A particle in a floor plan of eight rectangles

· · · A ·
· · · B C
· · D E ·
F G H · ·

The columns are 3, 3, 1, 1 and 1 wide, and the rows, from the top, 2, 1, 4 and 1 high. Bound the lowest eigenvalue λ of the continuum −∇² in the lettered region, with ψ = 0 on its walls. Where is the coarse lower bound's slack?

Bounds are rounded outwards (lower ones down, upper ones up). Gaps come from the printed bounds.

Enlarging the region lowers λ, so the enclosing 9×8 box gives λ ≥ π²(1/81 + 1/64) ≥ 0.2760. Rounding it into a disc of the same area 19 also lowers it (Faber–Krahn), so λ ≥ 2.4048²π/19 ≥ 0.9562. Along a wall-to-wall chord of length ℓ, the kinetic energy is at least π²/ℓ² per unit probability. Summed over the axis-parallel chords through a point, 1/ℓ² is 1/49 + 1/25 = 74/1225 in H; 1/49 + 1/4 = 53/196 in B and E; 1/25 + 1/4 = 29/100 in D; 1/49 + 1 = 50/49 in A, F and G; 1/4 + 1 = 5/4 in C. So λ ≥ 74π²/1225 ≥ 0.5962.

The inscribed 2×4 rectangle DE gives λ ≤ 5π²/16 ≤ 3.085. A better trial state mixes the normalized ground states of three rectangles, each extended by zero: u₁ on DE (2×4, level 3.085), u₂ on ABE (1×7, level 10.08) and u₃ on DH (1×5, level 10.27). Where they overlap, (∫uᵢuⱼ, ∫∇uᵢ·∇uⱼ) is (0.418, 1.12) for u₁u₂; (0.558, 1.60) for u₁u₃. These are rounded to the safe side, and ψ = 50u₁ + u₂ + u₃ has ∫ψ² ≥ 2599.6 and ∫|∇ψ|² ≤ 8004.85, so λ ≤ 3.080.

Hersch's method gives each shared edge its own number p, and adds p∫ψ² over that edge to the energy on one side and −p∫ψ² on the other, which changes nothing in total. Each rectangle then separates into intervals with these Robin coefficients at their ends (∞ at walls), and λ is at least the lowest rectangle's level. The table gives each interval's two coefficients and its ground state, with rounded constants and coordinates measured within the rectangle, and adds up the exact levels, each rounded down.

rectangle | x ends: ground state | y ends: ground state | level ≥
A | (∞, ∞): sin(πx) | (−2.6, ∞): sinh(2.60(2−y)) | 9.869 − 6.760 = 3.109
B | (∞, 2.6): sin(2.40x) | (−1.7, 2.6): sinh(1.67(1−y) + 0.76) | 5.744 − 2.804 = 2.940
C | (−2.6, ∞): sinh(2.57(1−x)) | (∞, ∞): sin(πy) | −6.604 + 9.869 = 3.265
D | (∞, 0): sin(πx/2) | (1.8, ∞): sin(0.693(4−y)) | 2.467 + 0.480 = 2.947
E | (0, ∞): cos(πx/2) | (∞, 1.7): sin(0.689y) | 2.467 + 0.474 = 2.941
F | (∞, −2.6): sinh(2.60x) | (∞, ∞): sin(πy) | −6.760 + 9.869 = 3.109
G | (2.6, −2.6): exp(2.6x) | (∞, ∞): sin(πy) | −6.760 + 9.869 = 3.109
H | (2.6, ∞): sin(2.40(1−x)) | (∞, −1.8): sinh(1.68y) | 5.744 − 2.819 = 2.925

Hence λ ≥ 2.925, set by H. Subdividing tightens this. Each row below uses the optimal p on its grid for the lower bound, and Rayleigh–Ritz with piecewise biquadratic functions for the upper one. Graded parts grow as 1:3:5:… from both ends.

parts per side | numbers p | functions | lower | upper | gap/upper | time
1 | 7 | 15 | 2.945 | 3.075 | 4.2% | 6 ms
2 equal | 46 | 93 | 2.986 | 3.043 | 1.9% | 20 ms
4 equal | 220 | 441 | 3.005 | 3.033 | 0.92% | 30 ms
8 equal | 952 | 1905 | 3.016 | 3.030 | 0.46% | 0.1 s
8 graded | 952 | 1905 | 3.0230 | 3.0281 | 0.17% | 90 ms
16 graded | 3952 | 7905 | 3.0261 | 3.0277 | 0.053% | 0.4 s

The certificate's 2.925 closes 95% of the gap between Faber–Krahn's 0.9562 and the upper bound 3.0277.

With undivided rectangles, the best p makes all 8 levels equal, and their Lagrange multipliers act as probabilities. On the best trial state the 8 inequalities have a total slack of 3.0277 − 2.945 ≈ 0.083. The shares, uncertified, are:

rectangle | multiplier | trial probability | slack
E | 49.2% | 49.9% | 45.4%
D | 49.1% | 49.9% | 43.2%
B | 0.8% | 0.1% | 5.6%
H | 0.7% | 0.1% | 5.3%
the other four together | 0.2% | <0.1% | 0.5%